A two-dimensional exciton moving across a magnetic field

An electron and a hole with mass ratio m_h/m_e = 4 have pseudomomentum K = 1 across a field B = 0.5, which puts their guiding centres K/B = 2 apart. In units with reduced mass and Coulomb coupling 1, their relative motion has H = ½(p + A)² + 0.02(x − 2)² + 0.02y² − 1/r, with A = (−0.15y, 0.15x). Enclose E, the lowest level, in the 2D continuum.

Bounds, including intermediate ones, are rounded outwards (lower ones down, upper ones up). Gaps and percentages come from the printed numbers.

Expanded, H = H₀ − 1/r with H₀ = ½p² + 0.03125r² − 0.08x + 0.15L_z + 0.08. Its normal modes have Ω⁴ − 0.17Ω² + 0.0016 = 0, or Ω = 0.1 and 0.4. So its spectrum starts at E₀ = 0.25.

By the diamagnetic inequality, 0.4985(p + A)² − 1/r ≥ −2/0.997. The rest of H is at least 0.010, so E ≥ −1.997. Giving 0.29p² to the attraction puts its level n = 1/2 at −2/0.58. Then H₀ − 0.29p² has Ω⁴ − 0.0975Ω² + 1.406e-5 = 0, or Ω = 0.01202 and 0.3120; and a classical minimum of −0.2784, so it's at least −0.117. Together, E ≥ −3.566. From above, the trial function e^(−λr) with n, m = 1/2, 0 has ⟨H⟩ = 0.5λ² − 2λ + 0.08 + (3/64)/λ², and λ = 2 gives E ≤ −1.908.

To prove E ≥ ε, show that H − ε has no negative eigenvalue. For a share t of the kinetic energy, write H − ε = [t(p² + λ²)/2 − 1/r] + W. The bracket is diagonal in the Sturmians, which are Coulomb functions with the common exponent λ and ⟨1/r⟩ = 1. Its entries are tλn − 1, with n = radial nodes + |m| + ½, so only the first few are negative. If W ≥ 0, then W ≥ WP(PWP)⁻¹PW for any projector P (Aronszajn), and with P on a few Sturmians that leaves a finite matrix. For one function φ, with w = ⟨s, Wφ⟩ on each Sturmian s, the determinant changes sign, so that one negative eigenvalue is lifted, if ⟨φ, Wφ⟩ + Σw²/(tλn − 1) < 0. Sturmians left out of a table have w = 0.

Take t = 0.61, λ = 2 and ε = −1.913. Then H₀ − 0.305p² has Ω⁴ − 0.09375Ω² + 3.5156e-6 = 0, or Ω = 0.0061249 and 0.30612; and a classical minimum of −0.5856, so it's at least −0.42948. That is at least ε + tλ²/2 = −0.693, so W ≥ 0. For the single Sturmian φ with n, m = 1/2, 0, which L_z annihilates,
  Wφ = [0.39/r − 0.007 + 0.03125r² − 0.08x]φ.
The table has each operator's element between s and φ at λ = 1. By scaling, w is their sum with the weights −0.007/2 = −0.0035, 0.03125/2³ ≈ 0.0039063 and −0.08/2² = −0.02, plus 0.39 for s = φ.
s (n, m) | overlap | r² | x | w | tλn − 1 | w²/(tλn − 1)
1/2, 0 | 1/2 | 3/4 | 0 | 0.3912 | −0.39 | −0.3924
3/2, 0 | −1/2 | −9/4 | 0 | −0.007039 | 0.83 | 6.0e-5
3/2, 1 | 0 | 0 | 3√2/8 | −0.01061 | 0.83 | 1.4e-4
3/2, −1 | 0 | 0 | 3√2/8 | −0.01061 | 0.83 | 1.4e-4
5/2, 0 | 0 | 9/4 | 0 | 0.008789 | 2.05 | 3.8e-5
5/2, 1 | 0 | 0 | −√6/8 | 0.006124 | 2.05 | 1.8e-5
5/2, −1 | 0 | 0 | −√6/8 | 0.006124 | 2.05 | 1.8e-5
7/2, 0 | 0 | −3/4 | 0 | −0.002930 | 3.27 | 2.6e-6
The last column and ⟨φ, Wφ⟩ = 0.3912 add up to −7.8e-4 < 0. That lifts the bracket's only negative entry, so E ≥ −1.913.

Now P takes all Sturmians with n ≤ N. The upper bound is Rayleigh–Ritz's in the same shells, with its own λ, and both are checked in interval arithmetic.
N | functions | λ | t | lower | upper | gap/binding | seconds, given λ
1/2 | 1 | 2 | 0.61 | −1.90987 | −1.90828 | 7.4e-4 | 0.02
3/2 | 4 | 1.8 | 0.62 | −1.908978 | −1.908876 | 4.7e-5 | 0.01
5/2 | 9 | 2 | 0.61 | −1.9089268 | −1.9089198 | 3.2e-6 | 0.02
9/2 | 25 | 2 | 0.61 | −1.9089235247 | −1.9089235187 | 2.8e-9 | 0.02
The binding energy obeys 2.1589235187 ≤ E₀ − E ≤ 2.1589235247, and relative gaps use its lower end. The earlier lower bounds fall short of the best upper one by 4.1% (diamagnetic inequality), 77% (shared kinetic energy) and 0.19% (one-function projection).

Perturbation theory from −2 adds 0.09171875 at first order, and −1.516342e-4 (|m| = 0) and −0.000525 (|m| = 1) at second order. Its total, −1.9089579, is below the best lower bound by 0.0016% of the binding energy.

The best Ritz function's moments (uncertified), with the first trial's in brackets, are ⟨1/r⟩ ≈ 4.02 (4.00), ⟨x²⟩ ≈ 0.184 (0.188), ⟨y²⟩ ≈ 0.183 (0.188), ⟨x⟩ ≈ 0.0125 (0) and ⟨L_z⟩ ≈ −3.24e-5 (0). The weights of abs(m) = 0 and 1 are 0.99977 and 2.3e-4.

Varying K/B, which leaves E₀ the same:
K/B | binding at least | at most
0.2 | 2.2376 | 2.2377
1.2 | 2.2098 | 2.2099
2 | 2.1589 | 2.1590
2.6 | 2.1040 | 2.1041

The lowest level of H + gx is concave in g, and its slope is the mean ⟨x⟩. So the chords between lower bounds at ±g and E ≤ −1.9089235187 enclose that mean.
g | lower at g | lower at −g | mean ≥ | ≤
0.02 | −1.9087053757 | −1.9092043921 | 0.0109 | 0.0141
0.002 | −1.9088988918 | −1.9089487848 | 0.01231 | 0.01264
0.0002 | −1.9089210332 | −1.9089260225 | 0.012427 | 0.012519
The exciton's velocity is dE/dK = 0.08·(2 − ⟨x⟩), so 0.1589984 ≤ dE/dK ≤ 0.1590059, against 0.16 without the field.